Which orbitals give the best lower bound from a few operators: 2 electrons in 3 orbitals of the cation C=[C+]CN with its C3–N bond stretched to 3.40 Å

The cation C₃H₆N⁺ (SMILES C=[C+]CN, with its heavy atoms numbered from the left), with its C3–N bond stretched from 1.41 to 3.40 Å. We keep 2 electrons in 3 atom-centred combinations of RHF/6-31G orbitals, and freeze the other 28. They are 1 = p(C2), 2 = sp(C3→N), 3 = p(N→C3).

Let a_p and b_p remove an up and a down electron from orbital p, and E_pq = a_p†a_q + b_p†b_q. Then H = Σ h_pq E_pq + ½ Σ (pq|rs) (E_pq E_rs − δ_qr E_ps) is defined by these rounded integrals, with h_pq = h_qp and (pq|rs) = (qp|rs) = (rs|pq). Any others are set to zero. That can drop small repulsion integrals, apart from their mean field, which we add to h. With that and the rounding, this H is only a model of the active space. Energies are in millihartree.
h11 = −553, h22 = −968, h33 = −710, h12 = 30, h13 = 4, h23 = −44
(11|11) = 578, (11|22) = 315, (11|33) = 139, (22|22) = 563, (22|33) = 188, (33|33) = 647
(12|12) = 6, (23|23) = 2
(11|12) = 2, (22|12) = 3, (22|23) = −2, (33|13) = 4, (33|23) = −15

E₀ is the lowest energy of this finite-basis H for N↑ = 1 up and N↓ = 1 down electrons. Write u_p = a_p†a_p and d_p = b_p†b_p for the occupations. ⟨H⟩ is linear in the moments, the expectation values of normal-ordered products, which make up the reduced density matrices (RDMs). As H is real, we can take the state to be real, so that a product and its adjoint have the same moment. We also average every state over exchanging up and down, so that ⟨d1⟩ = ⟨u1⟩ and so on. Minimizing ⟨H⟩ over all values of the moments that meet a chosen set of necessary conditions is a semidefinite program, and gives a lower bound (the variational 2-RDM method, or bootstrap).

The N-representability conditions that we impose are:
- Sum rules: ⟨(N↑ − 1)X⟩ = ⟨(N↓ − 1)X⟩ = 0, where X is 1, a_p†a_q or b_p†b_q.
- Box bounds: a product of occupations has a moment between 0 and 1, and any other moment is within ±0.5.
- ⟨A†A⟩ ≥ 0 for each single operator A that is a product of one or two creators or annihilators.
- The square O†O has ⟨O†O⟩ ≥ 0 for every real combination O of the operators in a chosen basis, so that their moment matrix ⟨A†B⟩ is positive semidefinite. It has a block for each way of changing N↑ and N↓, up to exchanging them: a†a (with b†b and 1), a†b, aa, ba, a†a†, a†b†, a and a†. Complete blocks give the P (pair), Q (hole pair) and G (particle–hole) conditions. With only two electrons, P alone would already be exact.

This H is small enough to diagonalize, so we do that first. To make a trial state, we take the main kets of the exact lowest state, and optimize and round their amplitudes. This trial state, which we don't normalize, gives an upper bound. In its kets, pq creates the singlet pair a_p†b_q† + a_q†b_p†, and pp creates a_p†b_p†.
ψ = 50|23⟩ + 31|22⟩ + 8|33⟩ − 4|12⟩ − 4|13⟩
Its energy is U ≈ −1528.873. The orbitals hold 0.01, 1.14 and 0.85 electrons. By the gap we mean U minus the lower bound, and by a gain or loss a rise or fall of the lower bound. We also solve with complete blocks beforehand, and use that bound and E₀ to judge our progress and decide when to stop.

We start with an empty basis. The bound is then −1714.0.

A complete block is the same condition in any orbitals, but a few operators are not, and nor are the box bounds. We add up to 8 operators in these orbitals, and then start again in localized orbitals that span the same space. To set that budget, we made a first run in each set of orbitals, not shown here. Each could go past 8 operators while its gap was still large, but had to stop once it had 20 or more. They added 11 and 8 respectively. We took the smallest number, but at least 8. At each step we look for single operators or small groups that would rule out the current minimizer, and shortlist them, mainly by cheap estimates that use ψ. We try each candidate by solving again, and keep the one that raises the bound most per operator. Those that we show or work through are picked afterwards: the winner, and a sample that favours large gains and violations. Choices are made before rounding, and ties or very near ties are broken arbitrarily. Gains, losses and computed bounds follow from the rounded gaps, so a very small gain or loss shows as zero. Moments, matrix entries, weights and other diagnostics are each rounded from unrounded values, so they can disagree in the last digits, or show as zero when small. Numbers are computed in floating point unless they are called proved. Proved bounds are rounded outwards, and the windows between them come from the printed numbers, as do percentages. By the minimizer we mean the optimal moments, taken near their analytic centre if they aren't unique.

The dual solution is a certificate: it writes ⟨H⟩ as the bound plus nonnegative terms, such as weighted squares. A term's slack is its value in ψ, so the slacks add up to the gap and show where the bound, or ψ, falls short. In a tight certificate, an operator's square can therefore have a large weight only if the operator nearly annihilates ψ. A certificate's split into squares isn't unique, so squares that we quote in different places can come from different splits.

Step 1. The gap is 185.1. We try 22 candidates, and show 14.
Terms with most slack, taking at most one from each block: 123(0.5 + ⟨a1†a2⟩) has 55; 180(0.5 − ⟨a2†a3⟩) has 32.
(a) The minimizer has ⟨a1†a2⟩ = −0.5 (−0.05 in ψ; coefficient 120 in ⟨H⟩, counting every term with this moment), ⟨u1⟩ = 0, ⟨u2⟩ = 0.5 and ⟨u1u2⟩ = 0. For O = u1 + 0.6 a1†a2,
⟨O†O⟩ = ⟨u1⟩ + 0.36[⟨u2⟩ − ⟨u1u2⟩] + 1.2⟨a1†a2⟩ = 0.00 + 0.18 − 0.60 = −0.42, against 0.15 in ψ.
Adding u1 and a1†a2 would constrain ⟨a1†a2⟩, whose box-bound term has slack 55. They gain 60.4.
(b) The minimizer has ⟨a1†a3⟩ = −0.5 (−0.04 in ψ; coefficient 16 in ⟨H⟩), ⟨a2†a3⟩ = 0.5 (0.32 in ψ; coefficient −176 in ⟨H⟩) and ⟨u3⟩ = 0.5. For O = a2† + a3† − 0.7 a1†,
⟨O†O⟩ = [1 − ⟨u2⟩] + [1 − ⟨u3⟩] + 0.49[1 − ⟨u1⟩] − 2⟨a2†a3⟩ + 1.4⟨a1†a2⟩ + 1.4⟨a1†a3⟩ = 0.50 + 0.50 + 0.49 − 1.00 − 0.70 − 0.70 = −0.91, against 0.72 in ψ.
Adding a1†, a2† and a3† would constrain ⟨a1†a2⟩, ⟨a2†a3⟩ and ⟨a1†a3⟩, whose box-bound terms have slack 55 + 32 + 7 = 94. They gain 15.6.
(c) The minimizer has ⟨d3a1†a2⟩ = 0.5 (−0.03 in ψ; coefficient 0 in ⟨H⟩), ⟨u1d3⟩ = 0 and ⟨u2d3⟩ = 0.5. For O = a3†b1 + a3†b2,
⟨O†O⟩ = [⟨u1⟩ − ⟨u1d3⟩] + [⟨u2⟩ − ⟨u2d3⟩] + 2[⟨a1†a2⟩ − ⟨d3a1†a2⟩] = 0.00 + 0.00 − 2.00 = −2.00, against 0.12 in ψ.
Adding a3†b1 and a3†b2 would constrain ⟨a1†a2⟩ and ⟨d3a1†a2⟩, whose box-bound terms have slack 55 + 2 = 57. They gain 8.0.
Gains from other candidates: a2†a1 and u2 → 60.4; a3†a1 and a3†a2 → 60.4; d1 and b1†b2 → 60.4; b2†b1 and d2 → 60.4; b3†b1 and b3†b2 → 60.4; a2†b3, a3†b1 and a3†b2 → 10.0; b1a1, b2a1 and b2a2 → 16.0; b2a1, b1a2 and b2a2 → 12.0; a1†a3† and a2†a3† → 60.4; a1 and a2 → 60.4; a1, a2 and a3 → 68.1.
We keep u1 and a1†a2. To see why u1 and a1†a2 go together, note that u1|13⟩ = a1†a2|23⟩. These kets have amplitudes −4 and 50 in ψ, so they cancel in u1 + 0.08 a1†a2. Its square averages to 0.00040 in ψ, against 0.0053 for u1 alone. The new certificate has a1†a2 in the square of u1 + 0.11 a1†a2, with weight 568.

Step 2. The gap is 124.7. We try 22 candidates, and show 10.
Terms with most slack: 180(0.5 − ⟨a2†a3⟩) has 32; 56(0.5 − ⟨d3a2†a3⟩) has 24.
(a) The minimizer has ⟨d3a1†a3⟩ = −0.5 (−0.01 in ψ; coefficient 16 in ⟨H⟩), ⟨d3a1†a2⟩ = 0.5 (−0.03 in ψ; coefficient 0 in ⟨H⟩), ⟨d3a2†a3⟩ = 0.5 (0.07 in ψ; coefficient −60 in ⟨H⟩), ⟨u1d3⟩ = 0, ⟨u2d3⟩ = 0.49 and ⟨u3d3⟩ = 0. For O = b1a3 + b3a3 − 0.7 b2a3,
⟨O†O⟩ = ⟨u1d3⟩ + ⟨u3d3⟩ + 0.49⟨u2d3⟩ + 2⟨d3a1†a3⟩ − 1.4⟨d3a1†a2⟩ − 1.4⟨d3a2†a3⟩ = 0.00 + 0.00 + 0.24 − 1.00 − 0.70 − 0.70 = −2.16, against 0.16 in ψ.
Adding b1a3, b2a3 and b3a3 would constrain ⟨d3a2†a3⟩, ⟨d3a1†a3⟩ and ⟨d3a1†a2⟩, whose box-bound terms have slack 24 + 8 + 4 = 36. They gain 41.3.
(b) For O = b3a3 − 0.6 b3a2,
⟨O†O⟩ = ⟨u3d3⟩ + 0.36⟨u2d3⟩ − 1.2⟨d3a2†a3⟩ = 0.00 + 0.18 − 0.60 = −0.42, against 0.079 in ψ.
Adding b3a2 and b3a3 would constrain ⟨d3a2†a3⟩, whose box-bound term has slack 24. They gain 29.4.
Gains from other candidates: a1†a3 → 7.7; b2†b1 → 5.8; b3†b2 → 3.5; a2†b3 and a3†b3 → 27.6; b3a1, b3a2 and b3a3 → 41.3; b1a3 and b3a3 → 8.0; b2a3 and b3a3 → 29.4; a1†a2†, a1†a3† and a2†a3† → 7.7.
We keep b3a2 and b3a3.

In tables, O combines the new operators, and perhaps some already in the basis, so that its square has a negative average at the minimizer.

Step 3. The gap is 95.3. We try 22 candidates, and show 10.
The off-diagonal moments that lower the minimizer's energy most, relative to ψ, are ⟨a2†a3⟩ = 0.5 (0.32 in ψ; coefficient −176 in ⟨H⟩), ⟨d3a1†a3⟩ = −0.5 (−0.01 in ψ; coefficient 16 in ⟨H⟩), ⟨a1†a3⟩ = −0.5 (−0.04 in ψ; coefficient 16 in ⟨H⟩) and ⟨a1†b2†b1a2⟩ = −0.5 (0.00 in ψ; coefficient 12 in ⟨H⟩).
add | O | ⟨O†O⟩ | in ψ | gain
a1†a3 | u1 + 0.6 a1†a3 | −0.42 | 0.11 | 7.6
b2†b1 | b2†b1 + 0.6 a1†a2 | −0.41 | 0.21 | 5.8
d2 | u1 + 0.8 a1†a2 + 0.7 d2 | −0.070 | 0.55 | 1.5
d3 | u1 + 0.8 a1†a2 − 0.8 d3 | −0.088 | 0.59 | 2.8
a3†b2, a3†b3 | a3†b2 − 0.6 a3†b3 | −0.39 | 0.001 | 52.7
b3a1 | b3a1 + b3a3 | −1.0 | <0.01 | 11.9
b2a2 | b2a2 + b3a3 | −1.0 | 0.25 | 5.9
a2†b3†, a3†b3† | a3†b3† + 0.6 a2†b3† | −0.38 | 0.004 | 49.5
a3†b2†, a3†b3† | a3†b3† + 0.6 a3†b2† | −0.38 | 0.004 | 49.5
a1, a2, a3 | a1 + 0.8 a3 − 0.4 a2 | −0.67 | 0.14 | 7.6
We keep a3†b2 and a3†b3. Note that a3†b2|22⟩ = a3†b3|23⟩. These kets have amplitudes 31 and 50 in ψ, so they cancel in a3†b2 − 0.62 a3†b3. Its square averages to 0.0004 in ψ, against 0.16 for a3†b2 alone. The new certificate has a3†b3 in the square of a3†b2 − 0.59 a3†b3, with weight 148, and its cross terms with a3†b3 supply all of the coefficient −176 of ⟨a2†a3⟩ in ⟨H⟩.

Steps 4 and 5, showing only what we keep:
step | gap | add | O | ⟨O†O⟩ | in ψ | gain
4 | 42.6 | b3a1 | b3a1 + b3a3 | −1.0 | <0.01 | 11.9
5 | 30.7 | a3†b1 | a3†b1 + 0.7 a3†b3 | −0.49 | 0.16 | 8.8

With 8 operators added, the bound is −1550.76 and the gap is 21.89.

For a proof in whole numbers, we take the conditions that we chose, and leave out operators or split blocks wherever that loses little. We then search for whole numbers near their sum-of-squares certificate for ⟨H⟩, by lattice reduction and simulated annealing. Each Gram matrix Z below is given by its lower triangle. It is positive semidefinite, since in Gaussian elimination every pivot is positive, and so Σ Z_AB ⟨A†B⟩ ≥ 0.

a3†b1: 490
a3†b2: 64 156
a3†b3: 8 −88 54
Pivots: 490, 148, 0.16

b3a1: 756
b3a3: 16 756
b3a2: 60 −118 24
Pivots: 756, 756, 0.41

Sum rules: (N↑ − 1)(−1529 − 891 u1 − 854 u2 − 1024 u3 + 67 d1 + 8 b1†b2 + 563 d2 − 55 d3)
Subtract the averages of all these from ⟨H⟩. For example, these coefficients of ⟨H⟩ split as follows:
⟨a1†a2⟩: 120 = 128 (a†b) − 8 (sum rules)
⟨a1†a3⟩: 16 = 16 (a†b)
⟨a2†a3⟩: −176 = −176 (a†b)
⟨d2a1†a2⟩: 12 = 8 (sum rules) + 4 (remainder)
⟨d2a2†a3⟩: −8 = −8 (remainder)
⟨a2†b3†b2a3⟩: 4 = 4 (remainder)
⟨a2†b2†b3a3⟩: 4 = 4 (remainder)
⟨d3a2†a3⟩: −60 = 176 (a†b) − 236 (ba)
The remainder is −1529 + 2363⟨u1u2⟩ + 2193⟨u1u3⟩ + 511⟨u1d1⟩ + 2250⟨u2u3⟩ + 4⟨d2a1†a2⟩ − 8⟨d2a2†a3⟩ + 12⟨a1†b2†b1a2⟩ + 12⟨a1†b1†b2a2⟩ + 4⟨a2†b3†b2a3⟩ + 4⟨a2†b2†b3a3⟩, which by the box bounds is at least −1551.
So E₀ ≥ −1551. The computed bound was −1550.76, so this shorter proof gives up 0.24.

With the trial state, we have proved −1551.00 ≤ E₀ ≤ −1528.87, a window of 22.13. Our earlier diagonalization gave E₀ ≈ −1528.90, so the lower bound is off by 22.10 and the upper by 0.03.

Now take localized orbitals. In terms of the first set of orbitals χ, they are:
1 = σ(C3–N) ≈ −0.12χ1 + 0.87χ2 + 0.47χ3
2 = p(C2) ≈ 0.99χ1 + 0.11χ2
3 = sp(C3) − p(N) ≈ 0.47χ2 − 0.88χ3
The integrals are rounded afresh, so E₀ may change a little:
h11 = −949, h22 = −553, h33 = −731, h12 = −19, h13 = −83, h23 = −5
(11|11) = 426, (11|22) = 282, (11|33) = 322, (22|22) = 572, (22|33) = 179, (33|33) = 506
(12|12) = 12, (13|13) = 137, (23|23) = 3
(11|12) = 19, (11|13) = 83, (11|23) = 11, (22|12) = −30, (22|13) = 74, (33|12) = 16, (33|13) = −110, (33|23) = −8
(12|13) = 4, (12|23) = 4, (13|23) = 15

As before, we first diagonalize H, solve with complete blocks, and make a trial state:
ψ = 100|11⟩ − 42|33⟩ − 26|13⟩ + 3|12⟩ − |23⟩
Its energy is U ≈ −1529.241, and its correlation energy, counted from its first ket, is 57. The orbitals hold 1.63, 0.00 and 0.37 electrons.

With the same starting basis, the bound is −2424.

Step 1. The gap is 895. We try 22 candidates, and show 9.
Terms with most slack: 748(0.5 − ⟨d3a1†a3⟩) has 312; 274(0.5 + ⟨a1†b3†b1a3⟩) has 151.
(a) The minimizer has ⟨a1†b3†b1a3⟩ = −0.5 (0.05 in ψ; coefficient 274 in ⟨H⟩), ⟨u1⟩ = 1 (0.81 in ψ), ⟨u3⟩ = 0 and ⟨u1d3⟩ = 0. For O = a1†b3† + a3†b1†,
⟨O†O⟩ = 2[1 − ⟨u1⟩ − ⟨u3⟩ + ⟨u1d3⟩] + 2⟨a1†b3†b1a3⟩ = 0.00 − 1.00 = −1.00, against 0.21 in ψ.
Adding a1†b3† and a3†b1† would constrain ⟨a1†b3†b1a3⟩, whose box-bound term has slack 151. They gain 114.
(b) The minimizer has ⟨u1u3⟩ = 0. For O = a1†a3 + b1†b3,
⟨O†O⟩ = 2[⟨u3⟩ − ⟨u1u3⟩] + 2⟨a1†b3†b1a3⟩ = 0.00 − 1.00 = −1.00, against 0.47 in ψ.
Adding a1†a3 and b1†b3 would constrain ⟨a1†b3†b1a3⟩, whose box-bound term has slack 151. They gain 114.
(c) The minimizer has ⟨d3a1†a3⟩ = 0.5 (0.08 in ψ; coefficient −440 in ⟨H⟩) and ⟨u3d3⟩ = 0. For O = b3a1 − b3a3,
⟨O†O⟩ = ⟨u1d3⟩ + ⟨u3d3⟩ − 2⟨d3a1†a3⟩ = 0.00 + 0.00 − 1.00 = −1.00, against 0.02 in ψ.
Adding b3a1 and b3a3 would constrain ⟨d3a1†a3⟩, whose box-bound term has slack 312. They gain 362.
Gains from other candidates: u3 and b1†b3 → 114; a1†b2 and a2†b2 → 98; b1a3 and b3a3 → 362; a1†b1†, a1†b2† and a1†b3† → 68; a1†b1†, a2†b1† and a3†b1† → 68; a1†b1† and a3†b1† → 36.
We keep b3a1 and b3a3. Note that b3a1|13⟩ = b3a3|33⟩. These kets have amplitudes −26 and −42 in ψ, so they cancel in b3a1 − 0.62 b3a3. Its square averages to less than 0.00001 in ψ, against 0.051 for b3a1 alone. The new certificate has b3a3 in the square of b3a3 − 0.71 b3a1, with weight 540.

Step 2. The gap is 533. We try 22 candidates, and show 9.
Terms with most slack: 274(0.5 + ⟨a1†b3†b1a3⟩) has 151; 188(0.5 − ⟨d2a1†a2⟩) has 94; 274(0.5 + ⟨a1†b1†b3a3⟩) has 49.
(a) The minimizer has ⟨a1†b2†b3a3⟩ = −0.5 (−0.01 in ψ; coefficient 60 in ⟨H⟩), ⟨u1d2⟩ = 0 and ⟨u3d3⟩ = 0.20. For O = b1a2 + 0.8 b3a3,
⟨O†O⟩ = ⟨u1d2⟩ + 0.64⟨u3d3⟩ + 1.6⟨a1†b2†b3a3⟩ = 0.00 + 0.13 − 0.80 = −0.67, against 0.071 in ψ.
Adding b1a2 would constrain ⟨a1†b2†b3a3⟩ and ⟨a1†b2†b1a3⟩, whose box-bound terms have slack 29 + 8 = 37. It gains 38.
(b) The minimizer has ⟨d2a1†a2⟩ = 0.5 (0.00 in ψ; coefficient −120 in ⟨H⟩), ⟨u2⟩ = 0 and ⟨u2d2⟩ = 0. For O = a1†b2 + a2†b2,
⟨O†O⟩ = [⟨u2⟩ − ⟨u1d2⟩] + [⟨u2⟩ − ⟨u2d2⟩] − 2⟨d2a1†a2⟩ = 0.00 + 0.00 − 1.00 = −1.00, against less than 0.01 in ψ.
Adding a1†b2 and a2†b2 would constrain ⟨d2a1†a2⟩, whose box-bound term has slack 94. They gain 98.
(c) The minimizer has ⟨d3a2†a3⟩ = 0.5 (0.00 in ψ; coefficient −32 in ⟨H⟩) and ⟨u2d3⟩ = 0. For O = b2a3 − 0.8 b3a3,
⟨O†O⟩ = ⟨u2d3⟩ + 0.64⟨u3d3⟩ − 1.6⟨d3a2†a3⟩ = 0.00 + 0.13 − 0.80 = −0.67, against 0.081 in ψ.
Adding b2a3 would constrain ⟨a1†b3†b2a3⟩ and ⟨d3a2†a3⟩, whose box-bound terms have slack 30 + 21 = 51. It gains 56.
Gains from other candidates: a1†a2 and d2 → 98; u2 and b1†b2 → 98; b1a1, b2a1 and b1a2 → 155; b2a1 and b1a2 → 70; b2a2 and b3a2 → 53; b1a3 → 138.
We keep b1a3, which takes a pair from σ(C3–N) and sp(C3) − p(N). Note that b1a3|13⟩ = b3a3|33⟩. These kets have amplitudes −26 and −42 in ψ, so they cancel in b1a3 − 0.62 b3a3. Its square averages to less than 0.00001 in ψ, against 0.051 for b1a3 alone. The new certificate has b1a3 in the square of b3a3 − 0.69 b3a1 − 0.69 b1a3, with weight 279, and its cross terms with b1a3 supply −386 of the coefficient −440 of ⟨d3a1†a3⟩ in ⟨H⟩.

Step 3. The gap is 395. We try 22 candidates, and show 11.
Terms with most slack: 188(0.5 − ⟨d2a1†a2⟩) has 94; 274(0.5 + ⟨a1†b1†b3a3⟩) has 49; 60(0.5 + ⟨a1†b3†b2a3⟩) has 30.
(a) The minimizer has ⟨a2†b2†b3a3⟩ = −0.5 (0.00 in ψ; coefficient 6 in ⟨H⟩), ⟨u2d2⟩ = 0 and ⟨u3d3⟩ = 0. For O = b2a2 + b3a3,
⟨O†O⟩ = ⟨u2d2⟩ + ⟨u3d3⟩ + 2⟨a2†b2†b3a3⟩ = 0.00 + 0.00 − 1.00 = −1.00, against 0.13 in ψ.
Adding b2a2 would constrain ⟨a1†b3†b2a2⟩ and ⟨a2†b2†b3a3⟩, whose box-bound terms have slack 8 + 3 = 11. It gains 11.
(b) The minimizer has ⟨a1†b1†b2a2⟩ = −0.5 (0.00 in ψ; coefficient 24 in ⟨H⟩), ⟨u1d1⟩ = 0 (0.76 in ψ) and ⟨a1†b1†b3a3⟩ = −0.5. For O = b1a1 + b2a2 + b3a3,
⟨O†O⟩ = ⟨u1d1⟩ + ⟨u2d2⟩ + ⟨u3d3⟩ + 2⟨a1†b1†b2a2⟩ + 2⟨a1†b1†b3a3⟩ + 2⟨a2†b2†b3a3⟩ = 0.00 + 0.00 + 0.00 − 1.00 − 1.00 − 1.00 = −3.00, against 0.26 in ψ.
Adding b1a1 and b2a2 would constrain ⟨a1†b1†b3a3⟩, ⟨a1†b1†b2a2⟩, ⟨a1†b3†b2a2⟩ and ⟨a2†b2†b3a3⟩, whose box-bound terms have slack 49 + 12 + 8 + 3 = 72. They gain 126, and separately they gain 103 and 11.
(c) The minimizer has ⟨d2a1†a2⟩ = 0.5 (0.00 in ψ; coefficient −120 in ⟨H⟩), ⟨u2⟩ = 0 and ⟨u1u2⟩ = 0. For O = u2 − b1†b2,
⟨O†O⟩ = ⟨u2⟩ + [⟨u2⟩ − ⟨u1u2⟩] − 2⟨d2a1†a2⟩ = 0.00 + 0.00 − 1.00 = −1.00, against less than 0.01 in ψ.
Adding u2 and b1†b2 would constrain ⟨d2a1†a2⟩, whose box-bound term has slack 94. They gain 98.
Gains from other candidates: a1†b2 and a1†b3 → 20; a1†b2 and a2†b2 → 98; a1†b3 and a3†b1 → 103; b1a1 → 103; b1a1 and b1a2 → 169; b1a2 → 60; b3a2 → 61; a1†b1† and a3†b3† → 103.
We keep b1a1, which takes a pair from σ(C3–N). Note that b3a3|33⟩ = b1a1|11⟩. These kets have amplitudes −42 and 100 in ψ, so they cancel in b3a3 + 0.42 b1a1. Its square averages to 0 in ψ, against 0.13 for b3a3 alone. The new certificate has b1a1 in the square of b3a3 + 0.41 b1a1, with weight 331, and its cross terms with b1a1 supply all of the coefficient 274 of ⟨a1†b1†b3a3⟩ in ⟨H⟩.

Step 4. The gap is 291.5. We try 22 candidates.
Terms with most slack: 188(0.5 − ⟨d2a1†a2⟩) has 94; 60(0.5 + ⟨a1†b3†b2a3⟩) has 30; 60(0.5 + ⟨a1†b2†b3a3⟩) has 29.
Off the diagonal, the energy is lowered most by ⟨a1†a3⟩ = 0.38 (−0.12 in ψ; coefficient −332 in ⟨H⟩), ⟨d2a1†a2⟩ = 0.5 (0.00 in ψ; coefficient −120 in ⟨H⟩) and ⟨d1a1†a2⟩ = −0.5 (0.02 in ψ; coefficient 76 in ⟨H⟩).
As a check, we then solve for each operator not yet in block ba, with these gains: b2a1 → 65.7; b1a2 → 65.7; b2a2 → 22.9; b3a2 → 69.8; b2a3 → 69.8.
The best of these is also the best of our candidates. We keep b3a2, which takes a pair from p(C2) and sp(C3) − p(N). Since b3a2 takes an electron from the nearly empty p(C2), it nearly annihilates ψ, and its square averages to only 0.0001 there. The new certificate has b3a2 in the square of b3a2 + 0.04 b1a3 − 0.03 b3a3 + …, with weight 848, and its cross terms with b3a2 supply all of the coefficient 60 of ⟨a1†b3†b2a3⟩ in ⟨H⟩.

Step 5. The gap is 221.7. We try 22 candidates, and show 9.
(a) The minimizer has ⟨d2a1†a3⟩ = 0.5 (0.00 in ψ; coefficient 296 in ⟨H⟩), ⟨u1d2⟩ = 0 and ⟨u2d3⟩ = 0.00. For O = b1a2 − b3a2,
⟨O†O⟩ = ⟨u1d2⟩ + ⟨u2d3⟩ − 2⟨d2a1†a3⟩ = 0.00 + 0.00 − 1.00 = −1.00, against less than 0.01 in ψ.
Adding b1a2 would constrain ⟨a1†b2†b3a3⟩, ⟨d2a1†a3⟩, ⟨d1a2†a3⟩ and ⟨a1†b2†b1a3⟩, whose box-bound terms have slack 29 + 18 + 12 + 8 = 67. It gains 68.2.
(b) The minimizer has ⟨a1†b2†b1a2⟩ = −0.5 (0.00 in ψ; coefficient 24 in ⟨H⟩), ⟨a1†b2†b3a2⟩ = −0.5 (0.00 in ψ; coefficient 16 in ⟨H⟩), ⟨u2⟩ = 0.00, ⟨u1u2⟩ = 0, ⟨u2u3⟩ = 0 and ⟨u2a1†a3⟩ = 0. For O = b1†b2 + 0.7 a1†a2 + 0.7 a3†a2,
⟨O†O⟩ = 1.49[⟨u2⟩ − ⟨u1u2⟩] + 0.49[⟨u2⟩ − ⟨u2u3⟩] + 1.4⟨a1†b2†b1a2⟩ + 1.4⟨a1†b2†b3a2⟩ − 0.98⟨u2a1†a3⟩ = 0.00 + 0.00 − 0.70 − 0.70 + 0.00 = −1.40, against less than 0.01 in ψ.
Adding a1†a2, a3†a2 and b1†b2 would constrain ⟨a1†b2†b1a2⟩ and ⟨a1†b2†b3a2⟩, whose box-bound terms have slack 12 + 8 = 20. They gain 20.0.
(c) The minimizer has ⟨d2a1†a2⟩ = 0.5 (0.00 in ψ; coefficient −120 in ⟨H⟩) and ⟨u2d2⟩ = 0. For O = a1†b2 + a2†b2,
⟨O†O⟩ = [⟨u2⟩ − ⟨u1d2⟩] + [⟨u2⟩ − ⟨u2d2⟩] − 2⟨d2a1†a2⟩ = 0.00 + 0.00 − 1.00 = −1.00, against less than 0.01 in ψ.
Adding a1†b2 and a2†b2 would constrain ⟨d2a1†a2⟩, whose box-bound term has slack 98. They gain 98.0.
Gains from other candidates: a1†a2 and d2 → 98.0; a2†a1 and d2 → 85.1; u2 and b1†b2 → 98.0; b2a1 → 58.2; b2a2 → 33.0; a1†b1†, a2†b1† and a3†b1† → 84.7.
We keep b1a2, which takes a pair from σ(C3–N) and p(C2). Since b1a2 takes an electron from the nearly empty p(C2), it nearly annihilates ψ, and its square averages to only 0.0007 there. The new certificate has b1a2 in the square of b1a2 + 0.05 b3a3 + 0.04 b1a3 + 0.03 b1a1 + …, with weight 618, and its cross terms with b1a2 supply all of the coefficient 60 of ⟨a1†b2†b3a3⟩ in ⟨H⟩.

Steps 6 and 7, showing only what we keep:
step | gap | add | O | ⟨O†O⟩ | in ψ | gain
6 | 153.5 | b2a2 | b1a2 − b2a2 | −1.0 | <0.01 | 130.4
7 | 23.06 | b2a1 | b2a1 + b3a2 | −1.0 | <0.01 | 20.01

With 8 operators added, the bound is −1532.29 and the gap is 3.05.

For a proof in whole numbers, we take the conditions that we chose, and leave out operators or split blocks wherever that loses little. We then search for whole numbers near their sum-of-squares certificate for 2⟨H⟩, by lattice reduction and simulated annealing. Each Gram matrix Z below is given by its lower triangle. It is positive semidefinite, since in Gaussian elimination every pivot is positive, and so Σ Z_AB ⟨A†B⟩ ≥ 0.

b2a2: 1604
b3a2: −20 1564
b3a3: 6 −52 1147
b1a2: −153 −36 56 578
b2a1: −43 16 4 24 569
b3a1: 0 −12 −487 16 38 351
b1a3: 16 60 −285 −14 0 274 335
b1a1: 24 16 274 0 0 −41 41 115
Pivots: 1604, 1564, 1145, 560, 567, 138, 91, 0.31

Sum rules: (N↑ − 1)(−3059 − 11315 u1 + 8 a1†a2 + 560 a1†a3 − 11400 u2 + 56 a2†a3 − 11725 u3 + 737 d1 + 152 b1†b2 + 664 b1†b3 − 847 d2 + 40 b2†b3 − 135 d3)
Subtract the averages of all these from 2⟨H⟩. For example, these coefficients of 2⟨H⟩ split as follows:
⟨a1†a2⟩: −152 = −152 (sum rules)
⟨a1†a3⟩: −664 = −664 (sum rules)
⟨d1a1†a2⟩: 152 = 152 (sum rules)
⟨d1a1†a3⟩: 664 = 664 (sum rules)
⟨d1a2†a3⟩: 88 = 48 (ba) + 40 (sum rules)
⟨d3a1†a2⟩: 128 = −24 (ba) + 152 (sum rules)
⟨a1†b3†b1a3⟩: 548 = 548 (ba)
⟨a1†b1†b3a3⟩: 548 = 548 (ba)
⟨a1†b2†b3a3⟩: 120 = 120 (ba)
⟨d3a1†a3⟩: −880 = −1544 (ba) + 664 (sum rules)
The remainder is −3059 + 23795⟨u1u2⟩ + 23780⟨u1u3⟩ + 91⟨u1d2⟩ + 23829⟨u2u3⟩ + 387⟨u2d2⟩ + 134⟨u2d3⟩ + 12⟨a2†b3†b2a3⟩, which by the box bounds is at least −3065.
So E₀ ≥ −3065/2. The computed bound was −1532.29, so this shorter proof gives up 0.21.

With the trial state, we have proved −1532.50 ≤ E₀ ≤ −1529.24, a window of 3.26, or 5.7% of ψ's correlation energy. Our earlier diagonalization gave E₀ ≈ −1529.29, so the lower bound is off by 3.21 and the upper by 0.05.

Each set of orbitals has its own trial state, and complete blocks would leave them gaps of 0.029 and 0.052. So to compare them, we give how far each gap is above that:
operators added, at most | atom-centred orbitals | localized orbitals
0 | 185.1 | 895
2 | 124.7 | 533
3 | 124.7 | 395
5 | 95.3 | 221.6
6 | 42.6 | 153.4
8 | 21.86 | 3.00